Using the spin of an open shell in a 2-RDM bound: 6 electrons in 6 orbitals of BeN⁻ at 1.41 Å

BeN⁻, with its nuclei 1.41 Å apart along z. We keep 6 electrons in 6 localized ROHF/cc-pVDZ orbitals of the triplet, and freeze the other 6. Filled in the mean field: 1 = πx(Be–N), 2 = σ(Be–N). Half filled: 3 = sp(Be), 4 = πy(Be–N). Empty: 5 = πy*(Be–N), 6 = σ*(Be–N).

H = Σ h_pq E_pq + ½ Σ (pq|rs)(E_pq E_rs − δ_qr E_ps), where E_pq = a_p†a_q + b_p†b_q, and a and b annihilate up and down electrons. Our bounds are for this finite model, defined by these rounded integrals, with h_pq = h_qp, (pq|rs) = (qp|rs) = (rs|pq) and all others zero. All energies are in millihartree.
h11 = −2228, h22 = −3119, h33 = −1293, h44 = −2324, h55 = −1577, h66 = −1513, h23 = 188, h26 = 368, h36 = −184, h45 = 373
(11|11) = 482, (11|22) = 535, (11|33) = 237, (11|44) = 462, (11|55) = 342, (11|66) = 391, (22|22) = 730, (22|33) = 265, (22|44) = 563, (22|55) = 405, (22|66) = 487, (33|33) = 356, (33|44) = 234, (33|55) = 300, (33|66) = 273, (44|44) = 536, (44|55) = 373, (44|66) = 405, (55|55) = 367, (55|66) = 344, (66|66) = 381
(12|12) = 87, (13|13) = 8, (14|14) = 23, (15|15) = 9, (16|16) = 27, (23|23) = 13, (24|24) = 93, (25|25) = 22, (26|26) = 88, (34|34) = 6, (35|35) = 41, (36|36) = 27, (45|45) = 90, (46|46) = 27, (56|56) = 30
(11|23) = −38, (11|26) = −81, (11|36) = 39, (11|45) = −94, (22|23) = −71, (22|26) = −132, (22|36) = 54, (22|45) = −116, (33|23) = 3, (33|26) = 9, (33|36) = −38, (33|45) = 30, (44|23) = −42, (44|26) = −95, (44|36) = 42, (44|45) = −125, (55|23) = −14, (55|26) = −25, (55|36) = 10, (55|45) = −21, (66|23) = −32, (66|26) = −58, (66|36) = 23, (66|45) = −48
(12|13) = 2, (12|16) = −4, (13|16) = 9, (14|15) = −6, (23|26) = 26, (23|36) = −8, (23|45) = 20, (24|25) = −24, (24|35) = 19, (24|46) = −10, (24|56) = 42, (25|34) = 6, (25|35) = 8, (25|46) = 20, (25|56) = −3, (26|36) = −17, (26|45) = 68, (34|35) = 13, (34|46) = 8, (34|56) = 4, (35|46) = 10, (35|56) = 18, (36|45) = −18, (46|56) = 4

How cheaply can we narrow the window on the energy E of the lowest triplet, and how much comes from its spin alone? The variational 2-RDM (two-electron reduced density matrix) lower bound, or bootstrap, is a semidefinite program. Its unknowns are the one- and two-body moments (expectation values), and it minimizes ⟨H⟩ under conditions that the true state meets. The moments that it finds, the minimizer, need not be those of any state. They can be taken real, and averaged over spin rotations and the changes of orbitals' signs that leave H unchanged. For an open shell, averaging over rotations makes the program smaller but the bound weaker. We start with the sum rules ⟨N⟩ = 6, ⟨E_pq N⟩ = 6⟨E_pq⟩ and ⟨S²⟩ = 2, and with ⟨O†O⟩ ≥ 0 for every O that removes two electrons (the P condition), adds two (Q) or moves one (G). Our plan from the start is to take the state with Sz = S in place of the average over rotations. In the first step we compare that with some cheap conditions, and then we set a target for the gap. At each later step we try further conditions, going on to larger ones, up to a limit, if none gains much. We shortlist them by their results, and from that list keep the cheapest that meets the target, or else the cheapest that gains at least two thirds as much as the best.

For orbital 1, say, α1 = a1†a1, β1 = b1†b1, α1′ = 1 − α1, n1 = E11, m1 = 2 − n1, q1 = n1 − 1, S1 is its spin, and s1 and d1 project on single and double occupation. A configuration lists the number of electrons in each orbital. The upper bound comes from a trial state, here the lowest triplet eigenvector, at −8020.141. Its main configurations, with their weights rounded down, are 121200 93.8%, 121110 3.1%, 121020 1.8%, 111111 0.62%, 120111 0.15%, 101202 0.13%. Numbers are computed in floating point unless they are called proved. Proved bounds are rounded outwards. Unproved energies and gains can be off by 1 in their last digit, as we round them so that they add up. Working uses the printed numbers, an expectation value given without working uses the unrounded moments, and a 0 may be a small number rounded.

Step 1. P, Q and G give −8029.714, which leaves a gap of 9.573. We show a few of the moments, rounded, in units of 10⁻⁴. We mostly pick ones that differ a lot from the trial state's, or that a test below depends on.
moment | meaning | trial state | minimizer
m4 | holes in πy(Be–N) | 785 | 1498
q3 | excess electrons in sp(Be) | −6 | 213
s1 | πx(Be–N) singly occupied | 10000 | 9655
q3m4 | excess electrons in sp(Be) times holes in πy(Be–N) | −5 | −309
q3n5 | excess electrons in sp(Be) times electrons in πy*(Be–N) | −9 | −373
S1·S4 | spin correlation of πx(Be–N) and πy(Be–N) | 39 | 212
E54² | a pair from πy(Be–N) to πy*(Be–N) | −2628 | −3051
Against the trial state, the minimizer changes the terms of H that move no electrons by +6.71. Among the others, it saves most on moving a pair from πy(Be–N) to πy*(Be–N) (−3.81), then two electrons from σ(Be–N) and πy(Be–N) to πy*(Be–N) and σ*(Be–N) (−3.77), then a pair from σ(Be–N) to σ*(Be–N) (−3.24).

In this step we search separately for inequalities that involve the total spin, and reserve up to two numbered tests for them, even if other kinds of test promise more. To find the other numbered tests, we scan thousands of simple inequalities at the minimizer, and pick a few that it breaks, favouring short ones with a large estimated gain.

(1) While πx(Be–N) holds one electron, the other orbitals have spin ½ or 3/2, to make 1 in all. Then S1·S = ½(S² + S1² − (S − S1)²) is 1 or −½. So S1·S ≤ s1.
⟨S1·S⟩ = ⟨¾ s1 + S1·S2 + S1·S3 + S1·S4 + S1·S5 + S1·S6⟩ = ¾(9655) + 35 + 2312 + 212 + (−34) + (−4) ≈ 9762
⟨s1 − S1·S⟩ = 9655 − 9762 = −107, which is impossible. The trial state gives 31. Mixing in 107/138 ≈ 78% of the trial state would repair it, so alone it can close at most that much of the gap.

(2) An odd number of electrons in πy*(Be–N) and σ*(Be–N) leaves a net spin. With Y = 2 q3 + n5 + n6 − 1 and T = S5 + S6, Y + 2Tz is odd, so its square is at least 1, and averaging over rotations gives 3Y² + 4T² ≥ 3.
⟨Y²⟩ = ⟨5 − 4 q3 − n5 − n6 − 4 s3 + 2 d5 + 2 d6 + 4 q3n5 + 4 q3n6 + 2 n5n6⟩ = 50000 − 4(213) − 952 − 171 − 4(9770) + 2(339) + 2(47) + 4(−373) + 4(−100) + 2(171) = 8167
⟨T²⟩ = ⟨¾ s5 + ¾ s6 + 2 S5·S6⟩ = ¾(274) + ¾(77) + 2(−39) ≈ 185
⟨3Y² + 4T² − 3⟩ = 3(8167) + 4(185) − 30000 = −4759, which is impossible. The trial state gives 468.

(3) An orbital that is empty or doubly occupied acts as a spin ½ (Anderson's pseudospin), which adding a pair flips. W = ¼[(n3 − 1)(n4 − 1) + (E34² + E43²)] is a product of the pseudospins of sp(Be) and πy(Be–N). It is ¼ or −¾ if neither is singly occupied, and otherwise 0. So W ≤ ¼(1 − s3).
⟨¼(1 − s3) − W⟩ = ⟨¼ − ¼ q3 − ¼ s3 + ¼ q3m4 − ½ E34²⟩ = 2500 − ¼(213) − ¼(9770) + ¼(−309) − ½(34) = −90, which is impossible. The trial state gives 7.

Erdahl's T1 condition is ⟨O†O + OO†⟩ ≥ 0 for any sum O of products of three annihilators. The three-body terms cancel. T2 is like T1, but for products of a creator followed by two annihilators. Braces limit O to some orbitals. Three sets in braces give the orbitals for each of O's three factors. Doublet or quartet limits O to that spin. We can ask that a few orbitals have a positive reduced density matrix, with only the electron numbers and spins that the other orbitals can complete. Its higher moments are new unknowns, shared with any other condition on those orbitals.
A condition's cost is its number of Lagrange multipliers: one for an equation or inequality, and r(r + 1)/2 for each spin block with r rows, which makes 2034 for P, Q and G. Its least eigenvalue is that of its matrix at the current minimizer, in the moments' units, with a row for each distinct product of operators. Its gain is the rise in the bound when we add it and solve again. A density matrix has a row for each allowed state. Higher moments are chosen to make the least eigenvalue as large as possible, even where kept conditions share them.
Instead of averaging over rotations, we can take the member |ψ⟩ of the multiplet with Sz = S. Its up and down moments are then separate unknowns, the sum rules say that N↑ − 4, N↓ − 2 and S₊ = Σ a_p†b_p annihilate it, and each block has one change in Sz instead of one spin.
To search for good orbitals for a type of condition, we estimate the gains of many choices, solve with up to three of the most promising, and list the best. Other candidates may just take the orbitals of a numbered test. In all we solve with 15 conditions, and list 10.
condition | cost | least eigenvalue | gain
(3) alone | 1 | – | 0.441
(1) alone | 1 | – | 0.145
T2 on {2,4}†{3}{3} | 3 | −146 | 0.572
(3) for every choice of orbitals | 30 | – | 0.513
T2 on {3,4} | 39 | −148 | 0.528
(2) for every choice of orbitals | 60 | – | 1.325
density matrix of {2,3,4} | 103 | −20 | 2.055
density matrix of {3,5,6} | 103 | −13 | 1.571
quartet T1 | 210 | −33 | 1.511
P, Q and G for Sz = S | 5772 | – | 8.443
Taking Sz = S gains most in this table, but we put a low cap on the others' cost. Adding all of T1 instead would gain 7.136 at a cost of 2695. As planned, we take Sz = S from now on, and the gap falls to 1.130. We set a target of 0.2.

Step 2.
moment | meaning | trial state | minimizer
s1 | πx(Be–N) singly occupied | 10000 | 9950
m2n6 | holes in σ(Be–N) times electrons in σ*(Be–N) | 128 | 157
α1 − β1 | spin density of πx(Be–N) | 9969 | 9911
α4 − β4 | spin density of πy(Be–N) | −17 | 48
E62² | a pair from σ(Be–N) to σ*(Be–N) | −743 | −884

The negative eigenvalues of the whole T1 matrix, over spin orbitals, add up to −208 in those units, with most weight on products of the orbitals 246 (14%), 256 (13%), 335 (6%) and 346 (6%). Those of T2 add up to −872, led by 5†46 (6%), 4†25 (5%), 5†26 (4%) and 5†45 (4%).

(4) This tests the amplitude for moving an electron from πy(Be–N) to πy*(Be–N) with the T2 operators u = a3†b2b6, v = a3†b2b3 and w = a5†b2b4, writing (u,v) for ⟨u†v + vu†⟩.
(u,u) = ⟨β2α3′β6 + β2′α3β6′⟩ = ⟨β6 + β2′α3 − β2′β6 − α3β6⟩ = 58 + 50 − 52 − 52 = 4
(v,v) = ⟨β2α3′β3 + β2′α3β3′⟩ = ⟨β3 + β2′α3 − β2′β3 − α3β3⟩ = 86 + 50 − 11 − 16 = 109
(w,w) = ⟨β2β4α5′ + β2′β4′α5⟩ = ⟨1 − β2′ − β4′ − α5 + β2′β4′ + β2′α5 + β4′α5⟩ = 10000 − 67 − 460 − 497 + 16 + 47 + 281 = 9320
(u,v) = ⟨b6†b3 − b6†b3β2′ − b6†b3α3⟩ = 34 − 21 − 23 = −10
(u,w) = ⟨−a5†b6†b4a3⟩ = 131
(v,w) = ⟨−a5†b3†b4a3⟩ = 776
For O = 20u + 8v − w, (O,O) = 400(4) + 64(109) + 9320 + 320(−10) − 40(131) − 16(776) = −2960, which is impossible. The trial state gives 2630. So alone it can close at most 2960/5590 ≈ 53% of the gap.

Spin-resolved P, Q and G count only the part of O|ψ⟩ whose spin equals its Sz = M ≥ 0. With O′ = [S₊, O] and O″ = [S₊, O′], its squared norm is ⟨O†O⟩ − ⟨O′†O′⟩/(2M + 2) + ⟨O″†O″⟩/(2(2M + 2)(2M + 3)).
We solve with 13 conditions, and list 9.
condition | cost | least eigenvalue | gain
(4) alone | 1 | – | 0.028
T2 on {1,2} | 116 | −0.17 | 0.000
density matrix of {2,3,6} | 205 | – | 0.161
T1 on {2,4,5,6} | 620 | −8.5 | 0.173
density matrices of {2,3,4}, {2,3,6}, {2,4,5} and {2,5,6} | 820 | – | 0.325
spin-resolved Q | 906 | −1.2 | 0.014
spin-resolved P | 906 | −0.19 | 0.002
T2 on {2,3,6}†{3,6}{4,5} | 1488 | −12 | 0.160
spin-resolved G | 3960 | −2.7 | 0.115
We keep the density matrices of {2,3,4}, {2,3,6}, {2,4,5} and {2,5,6}, and the gap falls to 0.805.

Step 3.
moment | meaning | trial state | minimizer
q1 | excess electrons in πx(Be–N) | 0 | 34
s1 | πx(Be–N) singly occupied | 10000 | 9966
α1 − β1 | spin density of πx(Be–N) | 9969 | 9930
α4 − β4 | spin density of πy(Be–N) | −17 | 27
E62² | a pair from σ(Be–N) to σ*(Be–N) | −743 | −830

The negative eigenvalues of T1 add up to −123, led by 246 (11%), 256 (10%), 245 (8%) and 345 (6%). Those of T2 add up to −520, led by 5†46 (6%), 4†25 (5%), 5†26 (5%) and 5†45 (5%).

T2′ extends T2 by letting each of its two squares add its own single annihilators, on any of the same orbitals, to O.
We solve with 15 conditions, and list 9.
condition | cost | least eigenvalue | gain
T2 on {1,2} | 116 | −0.01 | 0.000
density matrix of {1,2,6} | 205 | – | 0.020
T1 on {2,4,5,6} | 620 | −6.2 | 0.109
spin-resolved P | 906 | −0.19 | 0.003
spin-resolved Q | 906 | −0.47 | 0.008
T2′ on {2,3,4,6}†{5}{4,5,6} | 1554 | −6.4 | 0.034
T1 on {2,3,4,5,6} | 2660 | −13 | 0.504
T2′ on {4,5,6}†{4,5}{2,4,6} | 3432 | −5.9 | 0.047
spin-resolved G | 3960 | −2.3 | 0.086
We keep T1 on {2,3,4,5,6}, and the gap falls to 0.301.

Step 4.
moment | meaning | trial state | minimizer
q1 | excess electrons in πx(Be–N) | 0 | 12
s1 | πx(Be–N) singly occupied | 10000 | 9987
α1 − β1 | spin density of πx(Be–N) | 9969 | 9953
α4 − β4 | spin density of πy(Be–N) | −17 | −1
E62E54 | electrons from σ(Be–N) to σ*(Be–N) and from πy(Be–N) to πy*(Be–N) | −1386 | −1416
Against the trial state, the minimizer changes the terms of H that move no electrons by +0.77. Among the others, it saves most on moving two electrons from σ(Be–N) and πy(Be–N) to πy*(Be–N) and σ*(Be–N) (−0.40), then a pair from σ(Be–N) to σ*(Be–N) (−0.19), then an electron from πy(Be–N) to πy*(Be–N) (−0.19).

The negative eigenvalues of T1 add up to −4, led by 126 (19%), 266 (12%), 116 (9%) and 155 (7%). Those of T2 add up to −70, led by 4†25 (8%), 5†45 (8%), 5†46 (7%) and 4†45 (5%).

We solve with 14 conditions, and list 10.
condition | cost | least eigenvalue | gain
T2 on {1,2} | 116 | 0.75 | 0.000
density matrix of {1,2,3} | 205 | – | 0.003
T1 on {2,4,5,6} | 620 | 0.18 | 0.000
spin-resolved Q | 906 | −0.16 | 0.004
spin-resolved P | 906 | −0.02 | 0.000
T1 on {1,2,4,5,6} | 2660 | −0.53 | 0.005
spin-resolved G | 3960 | −1.7 | 0.017
T2 on {2,3,4,5,6}†{4,5}{2,4,5,6} | 7960 | −0.67 | 0.010
all of T1 | 8610 | −0.82 | 0.019
T2 on {2,3,4,5,6}†{4,5,6}{2,3,4,5,6} | 24720 | −4.2 | 0.151
The last addition has cut the gain of T1 on {2,4,5,6} from 0.109 to 0.000. We keep T2 on {2,3,4,5,6}†{4,5,6}{2,3,4,5,6}, and the gap falls to 0.150.

That meets the target. All three spin-resolved conditions, in place of our additions, would leave 1.000. Leaving out each addition in turn would lose 0.004, 0.027 and 0.151. So T1 on {2,3,4,5,6}, the costliest that the target can spare, could now be dropped, which would save 2660 and leave a gap of 0.177. For comparison, P, Q and G for Sz = S would leave 0.289 with all of T1 at a cost of 8610, or 0.010 with all of T2′ at a cost of 109632.

For the conditions that we kept, the Lagrange multipliers write H as a constant plus terms with nonnegative expectation values (a sum-of-squares certificate, too long to print). Rounding them and the trial state, checking in exact arithmetic and rounding the result outwards proves −8020.291 ≤ E ≤ −8020.140.
Evaluating the certificate in the trial state shows where the remaining gap is, rounded so as to add up: 0.002 in P, 0.012 in Q, 0.065 in G, 0.004 in the density matrices of {2,3,4}, {2,3,6}, {2,4,5} and {2,5,6}, 0.009 in T1 on {2,3,4,5,6} and 0.058 in T2 on {2,3,4,5,6}†{4,5,6}{2,3,4,5,6}.